Weighted cluster bounds for the Hubbard model on a two-dimensional net with triangles, four-rings and three sites per cell at n = 1/3

Spin-½ electrons move on an infinite two-dimensional lattice with sites A, B and C in each cell. Each cell's bonds, with the far end's cell offset in brackets, are of four types:
  α: A–B
  β: A–C, B–C
  γ: A–B(1,0), B–A(1,1)
  δ: B–A(0,1)
Coordination numbers are 5 for A and B, and 2 for C.

  H = −Σ_bonds t T_ij + Σ_sites U d_i,

with T_ij = Σ_σ (c†_iσ c_jσ + h.c.), n_i = n_i↑ + n_i↓ and d_i = n_i↑ n_i↓. Here t = 1 and U = 2. There are n = 1/3 electrons per site, or 1 per cell, and e is the ground-state energy per site. How well do clusters of 2 to 8 sites, and stars, bound e from below?

Bounds are rounded outwards (lower ones down, upper ones up), and levels are rounded down unless marked “about”; a tiny safety margin can shift even round values. Unless stated otherwise, gaps and percentages come from the printed numbers.

Single bonds. Sharing each site's terms equally among its bonds writes H − μ Σ n_i, with μ = −4, as a sum of two-site operators h.
  α, 1 per cell (1 = A, 2 = B): h = −T_12 + 0.4(d_1 + d_2) + 0.8(n_1 + n_2). With N = 0 to 4 electrons the lowest levels are 0, −0.2, 1.8 − 0.2√101 ≥ −0.2100, 1.8 and 4.
  β, 2 per cell (1 = A, 2 = C): h = −T_12 + 0.4 d_1 + d_2 + 0.8 n_1 + 2 n_2. The levels are 0, 1.4 − 0.2√34 ≥ 0.2338, 0.7413, 4.9 − 0.1√181 ≥ 3.5546 and 7.
  γ, 2 per cell (1 = A, 2 = B): the same h as α.
  δ, 1 per cell (1 = B, 2 = A): the same h as α.
A cell has ⟨Σ n_i⟩ = 1, so e ≥ [−0.21 + 2 × (0) + 2 × (−0.21) − 0.21 − 4]/3 ≥ −1.6134.

Stars. Give each site its own terms, with μ = −1.5, and half of each of its bonds. Its neighbours then enter through a single orbital 2, with hopping ½√(Σt²).
  A and B: Σt² = 5 × 1², so h = −√1.25 T_12 + 2 d_1 + 1.5 n_1, with lowest levels 0, 0.75 − 0.25√29 ≥ −0.5963, −1.1268, 3.25 − 0.25√69 ≥ 1.1733 and 5 for N = 0 to 4.
  C: Σt² = 2 × 1², so h = −√0.5 T_12 + 2 d_1 + 1.5 n_1, with lowest levels 0, 0.75 − 0.25√17 ≥ −0.2808, −0.5383, 3.25 − 0.25√57 ≥ 1.3625 and 5 for N = 0 to 4.
So e ≥ [2 × (−1.1268) − 0.5383 − 1.5]/3 ≥ −1.4307.

Upper bounds come from trial states. Uncorrelated sites, filled at random so as to minimize just the on-site terms, have energy 0. A Hartree–Fock state with no appreciable local spins and about equal densities on equivalent sites gives e ≤ −0.9968. Separate strips holding 8/9 of the bonds, in matrix-product states of bond dimension 50, give e ≤ −0.9337. A gap is the distance from a lower bound to −0.9968, relative to the energy 0.9968 gained over the uncorrelated sites.

Anderson's clusters. Averaging a ground state over the lattice's symmetries keeps its energy and gives equivalent terms equal means. The equivalent sites are A ~ B. So if a cluster operator h has the same total coefficient, for each type of term, as one cell of H − μ Σ n_i, then 3e − μ = ⟨h⟩, which is at least the lowest level λ of h over all sectors of particle number and Sᶻ. Each bound has its own best μ, and a cluster's means refer to a mixture of the lowest states of h with the right density. Several clusters (I, II, …) may share h, and then their λ add. In equal sharing, each of them counts once for every symmetric copy that it has per cell. The table gives the lower bound on e when each total is shared equally, and when the shares are optimized. Sites are named by position, so B10 is site B of cell (1,0).
row | sites | shape | bonds | largest sector | equal weights | optimized | gap | seconds
(a) | A00 B00 C00; A00 B10 A11 | triangle; path | 1α 2β; 1γ 1δ | 9 | −1.8350 | −1.4400 | 44% | 0.1
(b) | A00 B00 C00 B10; A00 B00 C00 A01 | triangle, one dangling site; triangle, one dangling site | 1α 2β 1γ; 1α 2β 1δ | 36 | −1.5956 | −1.4318 | 44% | 0.1
(c) | A00 B00 C00 B10 A11 | triangle, 4-ring | 1α 2β 2γ 1δ | 100 | −1.4368 | −1.4233 | 43% | <0.1
(d) | A00 B00 C00 A01 A11 | triangle, two dangling sites | 1α 2β 1γ 1δ | 100 | −1.6713 | −1.4228 | 43% | 0.1
(e) | A00 B00 C00 B10 C10 A11 | triangle, 4-ring, one dangling site | 1α 3β 2γ 1δ | 400 | −1.4448 | −1.4231 | 43% | 0.3
(f) | A00 A10 B10 C10 A11 A21 | triangle, three dangling sites | 1α 2β 2γ 1δ | 400 | −1.6062 | −1.3229 | 33% | 0.3
(g) | A00 B00 C00 A01 A11 B11 C11 | two triangles, 4-ring | 2α 4β 2γ 1δ | 1225 | −1.3806 | −1.3109 | 32% | 1
(h) | A00 A10 B10 C10 A11 B20 A21 | triangle, 4-ring, two dangling sites | 1α 2β 3γ 2δ | 1225 | −1.4896 | −1.2606 | 26% | 1
(i) | A00 B00 C00 A01 B10 A11 B11 C11 | two triangles, two 4-rings | 2α 4β 3γ 2δ | 4900 | −1.2685 | −1.2403 | 24% | 8
With equal weights (d), (e), (f) and (h) each lose to some smaller cluster. Optimized, (h) with 7 sites beats every equal-weight row. At equal size, optimized (d) beats (c), (f) beats (e) and (h) beats (g) despite having fewer bonds.

Number the sites as listed, from 1. Row (a) has bonds α 12, β 13 23 in I and γ 12, δ 23 in II. Its optimized weights, at μ = −3.94, round to
  h on I = −T_12 − 2(T_13 + T_23)/2 − 0.1(d_1 + d_2)/2 + 2 d_3 + 3.02(n_1 + n_2)/2 + 3.94 n_3.
  h on II = −2 T_12 − T_23 + 1.07 d_1 + 2.08 d_2 + 0.95 d_3 + 1.66 n_1 + 2.51 n_2 + 0.69 n_3.
With 0, 1, 2, … electrons the lowest levels are about 0.000, 0.002, 0.005, 2.49, 4.96, 9.54, 15.82 on I; 0.00, −0.382, −0.382, 0.92, 2.70, 7.79, 13.82 on II. The proved minima give e ≥ [−0.0001 − 0.3823 − 3.94]/3 = −1.4408. A separate certificate, not shown, has less rounded coefficients, and its own minima over all particle numbers give −1.4400.

Row (d) has bonds α 12, β 13 23, γ 25, δ 24. Its optimized weights, at μ = −4.05, round to
  h = −T_12 − 0.47 T_13 − 1.53 T_23 − 2 T_25 − T_24 + 0.46 d_1 + 2.45 d_2 + 0.35 d_4 + 0.74 d_5 + 2 d_3 + 1.12 n_1 + 4.23 n_2 + 0.92 n_4 + 1.83 n_5 + 4.05 n_3.
The levels are about 0.00, −0.216, −0.219, 0.83, 2.08, 3.71, 5.58, 9.45, 14.25, 21.79, 30.30. The proved minimum gives e ≥ [−0.2186 − 4.05]/3 ≥ −1.4229. A separate certificate with less rounded coefficients gives −1.4228.

Row (f) has bonds α 23, β 24 34, γ 13 36, δ 35. Its optimized weights, at μ = −1.63, round to
  h = −T_23 − 0.46 T_24 − 1.54 T_34 − 2(T_13 + T_36)/2 − T_35 + 0.61(d_1 + d_6)/2 + 0.54 d_2 + 2.55 d_3 + 0.3 d_5 + 2 d_4 − 0.09(n_1 + n_6)/2 + 0.14 n_2 + 3.26 n_3 − 0.05 n_5 + 1.63 n_4.
The levels are about 0.00, −1.25, −2.338, −2.342, −2.338, −2.25, −2.02, −1.77, −1.43, 0.35, 3.06, 8.73, 15.78. The proved minimum gives e ≥ [−2.3423 − 1.63]/3 = −1.3241. A separate certificate with less rounded coefficients gives −1.3229.

Row (h) has bonds α 23, β 24 34, γ 13 26 37, δ 35 67. In its certificate, at μ = −2.04, h is the sum over rows of the coefficient times the average of the operators.
operators | equal share | mean at equal shares (uncertified) | optimized coefficient, rounded
T_ij on β bonds, total −2:
  T_24 | 1/2 | 0.83 | −0.91
  T_34 | 1/2 | 0.95 | −1.09
T_ij on γ bonds, total −2:
  T_13 | 1/3 | 0.58 | −0.74
  T_26 | 1/3 | 0.60 | −0.63
  T_37 | 1/3 | 0.55 | −0.63
T_ij on δ bonds, total −1:
  T_35 | 1/2 | 0.44 | −0.89
  T_67 | 1/2 | 0.45 | −0.11
d_i on A and B, total 4:
  d_1 | 1/6 | 0.003 | 0.12
  d_2 | 1/6 | 0.08 | 1.06
  d_3 | 1/6 | 0.13 | 2.33
  d_5 | 1/6 | 0.001 | 0.29
  d_6 | 1/6 | 0.01 | −0.04
  d_7 | 1/6 | 0.01 | 0.24
n_i on A and B, total 4.08:
  n_1 | 1/6 | 0.16 | 0.16
  n_2 | 1/6 | 0.60 | 1.11
  n_3 | 1/6 | 0.75 | 2.38
  n_5 | 1/6 | 0.09 | 0.22
  n_6 | 1/6 | 0.29 | 0.29
  n_7 | 1/6 | 0.19 | −0.08
The terms that leave no choice add −T_23 + 2 d_4 + 2.04 n_4.
The levels are about 0.00, −0.95, −1.743, −1.741, −1.727, −1.697, −1.51, −1.25, −0.90, −0.07, 0.90, 4.02, 7.64, 12.46, 18.24. The proved minimum gives e ≥ [−1.7428 − 2.04]/3 ≥ −1.2610. A separate certificate with less rounded coefficients gives −1.2606. Equal weights let ⟨n_3⟩ exceed ⟨n_5⟩ by 0.66, and the optimum brings both to about 0.41.

Reweighting (h) gains 0.2290, or 46% of its gap at equal weights. By the unrounded bounds of separate runs, reweighting only n_i gives 91% of that gain, only d_i gives 41% and only T_ij gives 4%. Reweighting all but n_i gives 44%, all but d_i gives 97% and all but T_ij gives 94%.

The gap 0.2638 of (h) splits among the terms of H by the difference of their uncertified means:
term | coefficient per site | mean in the bound | in the best trial state | part of the gap
T_ij on α bonds | −1/3 | 0.7397 | 0.6292 | 0.037
T_ij on β bonds | −2/3 | 0.5253 | 0.4960 | 0.020
T_ij on γ bonds | −2/3 | 0.6895 | 0.5180 | 0.114
T_ij on δ bonds | −1/3 | 0.7402 | 0.5183 | 0.074
d_i on A and B | 4/3 | 0.0297 | 0.0422 | 0.017
d_i on C | 2/3 | 0.0046 | 0.0079 | 0.002

Result: −1.2403 ≤ e ≤ −0.9968, a gap of 24%. The lower bound comes from row (i), by a separate certificate that is not shown.